Frustrating spins 2 and 7/2 on a 6-site fragment of the triangular lattice

Sites 1…5 have spin s = 2; site 6 has spin s = 7/2. H = Σ J Sᵢ·Sⱼ over 8 bonds:
J = 4 on 1–2, 1–3, 3–4, 3–5
J = 1 on 4–6, 5–6
J = x on 2–3, 4–5
As x rises from 0, bound the first point x* at which the ground state's total spin changes.

Bounds are rounded outwards (lower ones down, upper ones up), and the intercepts and slopes of the states' lines are rounded up. Percentages come from the printed bounds.

Write H = A + xB. For x ≤ 0, Lieb–Mattis applies to the sublattices {1,4,5} and {2,3,6}, of spins 3×2 = 6 and 2×2 + 7/2 = 15/2, so S = 3/2. Let E be the lowest energy with S = 3/2, and F that of the other 13 sectors. Certified diagonalization (0.1 s) gives, at x = 0:
S | multiplets | energy ≥ | slope ⟨B⟩ ≤
1/2 | 134 | −87.775 | 6.536
3/2 | 250 | −91.933 | 7.726
5/2 | 330 | −89.118 | 7.661
7/2 | 366 | −85.167 | 7.551
9/2 | 360 | −80.058 | 7.382
The 9 sectors left out have energy ≥ −73.746.

Split B into solvable pieces:
  S₂·S₃ ≥ −2×(2 + 1) = −6
  S₄·S₅ ≥ −2×(2 + 1) = −6
So B ≥ −6 − 6 = −12. By Weyl, F ≥ −89.118 − 12x while E's state at x = 0 gives E ≤ −91.932 + 7.726x, so x* ≥ 2.814/19.726 ≥ 0.142.

E and F are concave, so they lie above their chords and below their states' lines ⟨A⟩ + x⟨B⟩. The spin holds while one of E's lines is under F's chords, and has changed once one of F's lines is under E's chords. A coarse scan first finds the spin changed at x = 3, so start there.
x = 3: E ≥ −70.952 with line −70.808 − 0.047x, and F ≥ −71.689 (S = 1/2) with line −83.464 + 3.926x.
  −91.932 + 7.726x minus F's chord is −2.814 at 0 and 2.935 at 3, so x* ≥ 3×2.814/5.749 ≥ 1.46.
  −83.464 + 3.926x minus E's chord is 8.469 at 0 and −0.734 at 3, so x* ≤ 3×8.469/9.203 ≤ 2.77.
x = 2: E ≥ −76.886 with line −91.102 + 7.109x, and F ≥ −76.141 (S = 1/2) with line −86.059 + 4.96x.
  [0, 2] is safe: at worst, at 2, −76.884 < −76.141.
  −91.102 + 7.109x minus F's chord is −0.743 at 2 and 1.914 at 3, so x* ≥ 2 + 1×0.743/2.657 ≥ 2.27.
  −83.464 + 3.926x minus E's chord is 1.274 at 2 and −0.734 at 3, so x* ≤ 2 + 1×1.274/2.008 ≤ 2.64.
x = 2.5: E ≥ −73.49 with line −89.372 + 6.354x, and F ≥ −73.786 (S = 1/2) with line −84.926 + 4.457x.
  −89.372 + 6.354x minus F's chord is −0.523 at 2 and 0.299 at 2.5, so x* ≥ 2 + 0.5×0.523/0.822 ≥ 2.318.
  −84.926 + 4.457x minus E's chord is 0.874 at 2 and −0.2935 at 2.5, so x* ≤ 2 + 0.5×0.874/1.1675 ≤ 2.375.
x = 2.35: E ≥ −74.467 with line −90.118 + 6.661x, and F ≥ −74.466 (S = 1/2) with line −85.3 + 4.611x.
  −90.118 + 6.661x minus F's chord is −0.655 at 2 and 0.00135 at 2.35, so x* ≥ 2 + 0.35×0.655/0.65635 ≥ 2.3492.
  −85.3 + 4.611x minus E's chord is 0.00285 at 2.35 and −0.2825 at 2.5, so x* ≤ 2.35 + 0.15×0.00285/0.28535 ≤ 2.3515.

So 2.3492 ≤ x* ≤ 2.3515. The width is 0.098% of the lower end, and Weyl's bound reached 6.0% of that end. To first order in x, S = 1/2 would cross at (−87.775 + 91.933)/(7.726 − 6.536) ≈ 3.49. Classical spins start to cant near 2.00. Further diagonalization finds a ground state with S = 1/2 at x = 2.36 and 3; S = 3/2 at x = 5; S = 5/2 at x = 10.